Is there a gap in a qutrit chain with the moves 01 ↔ 20 and 11 ↔ 12?

Each site of an infinite chain has the states |0⟩, |1⟩, |2⟩, and H = Σhᵢ, where hᵢ acts on 2 consecutive sites as P₁ + 3P₂ + P₃, with orthogonal projectors on
P₁: 2|01⟩ − 3|20⟩
P₂: |11⟩ − |12⟩
P₃: the span of |02⟩, |10⟩
Bound Δ, the infimum of the positive spectrum over all finite defects and domain walls between zero-energy states.

All bounds are rounded outwards (lower ones down, upper ones up). The percentage width comes from the printed bounds.

The moves conserve the count N(1) + N(2). Up to period 3, the repeating patterns on which no term acts are 0 and 2.

Upper bounds. H maps a finite defect in such patterns only to other shapes and positions of it, and any positive level among these is at least Δ. A search of hundreds of defects for low levels gave these examples:
- …000 1 000… and …000 2 000… form a closed class, which stays in place. On it 13H = [[17,−6], [−6,22]]. Here the lowest level is 1.
- …222 11 000…, …222 12 000… and …222 101 000… form a closed class, which stays in place. On it 26H = [[65,−39,0], [−39,57,−12], [0,−12,60]]. Here the lowest level is at most 0.7609, a root of 13x³ − 91x² + 180x − 90.
- …222 111 000… belongs to a closed class of 13 shapes, which stays in place. Here the lowest level is at most 0.7180.
- …222 1 222… reaches more than 1000 shapes. Keeping 3, 10, 40, 200, 1000 of them, always adding the narrowest neighbour (widths up to 3, 5, 7, 9, 11), and minimizing ⟨H²⟩/⟨H⟩, which ignores zero modes, gives Δ ≤ 0.779, 0.373, 0.236, 0.174, 0.148.

On 3 sites, h₁+h₂ splits the strings on which it acts into connected classes:
001 020: [[4,−6], [−6,22]]/13, characteristic polynomial 13x² − 26x + 4, eigenvalues (13 − 3√13)/13, (13 + 3√13)/13
002 (and 4 more with this spectrum): 1
010 200: [[17,−6], [−6,9]]/13, characteristic polynomial 13x² − 26x + 9, eigenvalues (13 − 2√13)/13, (13 + 2√13)/13
011 012 201 202 220: [[47,−39,−12,0,0], [−39,47,0,−12,0], [−12,0,26,0,−12], [0,−12,0,44,0], [0,0,−12,0,18]]/26, characteristic polynomial 2197x⁵ − 15379x⁴ + 35529x³ − 32305x² + 9796x − 486, eigenvalues 0.0611, 0.460, 1.33, 1.74, …
101 110 120: [[34,0,−12], [0,65,−39], [−12,−39,57]]/26, characteristic polynomial 13x³ − 78x² + 119x − 48, eigenvalues 0.651, 1.46, 3.89
102: 2
111 112 121 122: [[6,−3,−3,0], [−3,6,0,−3], [−3,0,3,0], [0,−3,0,3]]/2, characteristic polynomial x(x − 3)(2x² − 12x + 9), eigenvalues 0, (6 − 3√2)/2, 3, (6 + 3√2)/2
211 212: [[3,−3], [−3,3]]/2, eigenvalues 0, 3

Lower bounds. Let εₘ be the least nonzero level of m consecutive terms with open ends. Terms more than 1 apart commute, so their products are ≥ 0, and ‖h‖ ≤ 3. Squaring the block and adding its translates, as Knabe did, then gives Δ ≥ (mεₘ − 3)/(m − 1), which no length below makes positive. More flexibly, a semidefinite program makes Σᵢⱼhᵢhⱼ/(m − |i − j|) − γΣhᵢ/m + Y⊗1 − 1⊗Y ≥ 0 on the block, where Y acts on the excited states of m − 1 terms, within each class of strings that they connect. Over all translates Y cancels and only distant products are missing, so H² ≥ γH and Δ ≥ γ.
m | largest matrix | εₘ ≥ | in the class of | unknowns in Y | γ | seconds
2 | 5 | 0.0611 | 011 | 4 | fails (≈ −1.2) | 0.03
3 | 11 | 0.0787 | 0111 | 40 | fails (≈ −0.10) | 0.05
4 | 28 | 0.0835 | 01111 | 242 | 0.0125 | 0.4
5 | 73 | 0.0847 | 011111 | 1577 | 0.0606 | 2
6 | 193 | 0.0850 | 0111111 | – | not run | 0.3

What mattered at m = 5. Each version of that inequality is limited by a worst block state (uncertified), whose products at distance 0, 1, … add up to about the best γ, in units of its energy. With Y = 0 it has 10, 26, 28, 26, 10% of its energy on successive terms, whereas Y forces equal shares.
version | % of its energy in the leading parts of h | products by distance | γ
Y = 0 | P₂: 100 | 3.000, −3.692, 0.327, 0.021, 0.003 | none
no products beyond distance 1 | P₂: 100 | 3.000, −3.527 | none
full | P₂: 100 | 3.0000, −3.2598, 0.2836, 0.0302, 0.0067 | 0.0606

So 0.0606 ≤ Δ ≤ 0.148, a width of 59% of the upper bound.